Ground state of 23 particles with the Riesz repulsion 1/r² on a prolate spheroid

23 identical classical particles lie on the spheroid ρ² + (z/2)² = 1 (ρ is the distance from the z axis). Each of the 253 pairs adds v = 1/r², with r the straight-line distance. Enclose the lowest energy E₀ over all configurations.

Bounds are rounded outwards (lower ones down, upper ones up) after allowing for numerical error, which can move even a round value. Gaps come from the printed bounds, and shares of the gap are rounded so that they add up.

The tangent in r² at r = 2.89 gives v ≥ 0.23946 − 0.014336r² (rounded outwards). All points lie in a ball of squared radius 4, so Σ_pairs r² ≤ 2116, and E₀ ≥ 30.2. A regular 23-gon at ρ = 1 has the distances 0.272, 0.54, 0.797, 1.039, 1.262, 1.462, 1.634, 1.776, 1.885, 1.958, 1.995. Unrounded, they give v = 13.5, 3.43, 1.58, 0.926, 0.628, 0.468, 0.375, 0.317, 0.282, 0.261, 0.251, so E₀ ≤ 507.

The best of 600 numerical descents (point group C2), with its particles grouped by place on the meridian, and with distances and energies from the unrounded positions:
particles | ρ | z | azimuths φ (°) | nearest r | Σv within
1 | 0.12 | 1.986 | 19 | 0.783 | 0
1 | 0.58 | 1.629 | 211 | 0.783 | 0
3 | 0.7 to 0.74 | 1.34 to 1.43 | 41 122 317 | 0.9 to 0.92 | 2.694
2 | 0.88 to 0.93 | 0.74 to 0.93 | 185 254 | 0.92 to 1 | 0.909
4 | 0.96 to 0.99 | 0.28 to 0.54 | 0 65 124 299 | 0.95 to 1.02 | 3.889
1 | 1 | 0 | 232 | 1.011 | 0
4 | 0.96 to 0.99 | −0.54 to −0.28 | 38 103 164 339 | 0.95 to 1.02 | 3.889
2 | 0.88 to 0.93 | −0.93 to −0.74 | 209 278 | 0.92 to 1 | 0.909
3 | 0.7 to 0.74 | −1.43 to −1.34 | 63 146 342 | 0.9 to 0.92 | 2.694
1 | 0.58 | −1.629 | 252 | 0.783 | 0
1 | 0.12 | −1.986 | 84 | 0.783 | 0
Pairs between rows add 94.448. The total, verified and rounded up, gives E₀ ≤ 109.44.

Let K(x, x′) = Σ_m K_m(s, s′) cos m(φ − φ′), s being the place on the meridian. If each K_m is a positive semidefinite form in a few functions of s, then Σ_ij K, with i = j included, is a sum of squares. Subtracting it and sharing the one-body terms among the pairs gives E₀ ≥ 253 min [v − 2K(x, x′) + W(x) + W(x′)] with W = −K(x, x)/22. With functions adapted to the trial configuration above, a semidefinite program picks K at sampled positions, and the minimum is then bounded rigorously on small cells that cover all positions. Its dual, the relaxed optimum, is a pair distribution that no configuration need have. The table gives its (uncertified) particle count and mean z in zones cut midway between the rows above. Gaps are relative to 23a|v′(a)| = 53.9, with a = 0.924 the median nearest distance.
functions for m = 0, 1, … | relaxed optimum | lower bound | gap | seconds
5 3 1 | 1.71 at 1.92, 1.4 at 1.74, 1.02 at 1.35, 3.39 at 0.83, 3.79 at 0.5, 0.57 at 0.05, 2.45 at −0.48, 4.56 at −0.79, 1 at −1.35, 1.64 at −1.74, 1.47 at −1.94 | 89.5 | 37% | 4.7
7 5 3 2 | 0.96 at 1.93, 1.25 at 1.71, 2.76 at 1.43, 0.6 at 0.87, 5.9 at 0.53, 0.04 at 0.01, 6.02 at −0.54, 0.53 at −0.9, 1.72 at −1.38, 2.45 at −1.65, 0.77 at −1.94 | 102.01 | 14% | 4.8
10 7 6 5 3 1 | 1.21 at 1.96, 0.62 at 1.73, 3.04 at 1.36, 2.76 at 0.89, 3.51 at 0.32, 0.71 at −0.01, 3.5 at −0.32, 2.66 at −0.88, 3.14 at −1.35, 0.68 at −1.73, 1.17 at −1.96 | 108.14 | 2.4% | 6.3
13 11 10 8 7 5 3 2 | 0.92 at 1.99, 1.33 at 1.62, 2.41 at 1.39, 2.55 at 0.9, 3.84 at 0.4, 0.84 at 0.01, 3.9 at −0.4, 2.53 at −0.9, 2.43 at −1.39, 1.34 at −1.63, 0.91 at −1.99 | 108.95 | 0.91% | 10
13 12 12 11 10 8 7 5 3 1 | 0.92 at 1.99, 1.11 at 1.64, 2.9 at 1.38, 2.31 at 0.86, 3.85 at 0.4, 0.84 at ≈0, 3.85 at −0.41, 2.19 at −0.85, 3.02 at −1.38, 1.1 at −1.65, 0.91 at −1.99 | 109.00 | 0.82% | 12

Of the best kernel's gap of 0.44 (with shares from unrounded values), 24% is the trial's Σ_ij K, led by m = 2 (8%), m = 3 (5%), m = 1 (4%) and m = 4 (3%). Passing from sampled positions to whole cells loses 31%, and the rest is pairs above the minimum.

The number n of particles with |z| < 2 cos(13π/32) ≈ 0.581 is 9 in the trial and 8.15 in the best kernel's relaxed optimum. Adding up the table's zones by their means would give 8.54, but the cut runs through a zone. Once n is fixed, pairs with two, one or no particles there can have separate minima. For n = 9 a new kernel gives 36 × 0.43099 + 126 × 0.43089 + 91 × 0.43076 ≥ 109.00. One more kernel is made for n = 0 to 8 together and one for n = 10 to 23 together (29 s in all), and each n takes the best bound from any kernel, the earlier ones included:
n | E, at least
0 | 109.01
1 to 9 | 109.00
10 | 109.01
11 | 109.02
12 | 109.04
13 | 109.05
14 | 109.06
15 | 109.08
16 | 109.09
17 | 109.10
18 | 109.11
19 | 109.12
20 | 109.13
21 | 109.14
22 | 109.15
23 | 109.16
No value of n is ruled out. In all, 109.00 ≤ E₀ ≤ 109.44, a gap of 0.82% against the tangent's 147%.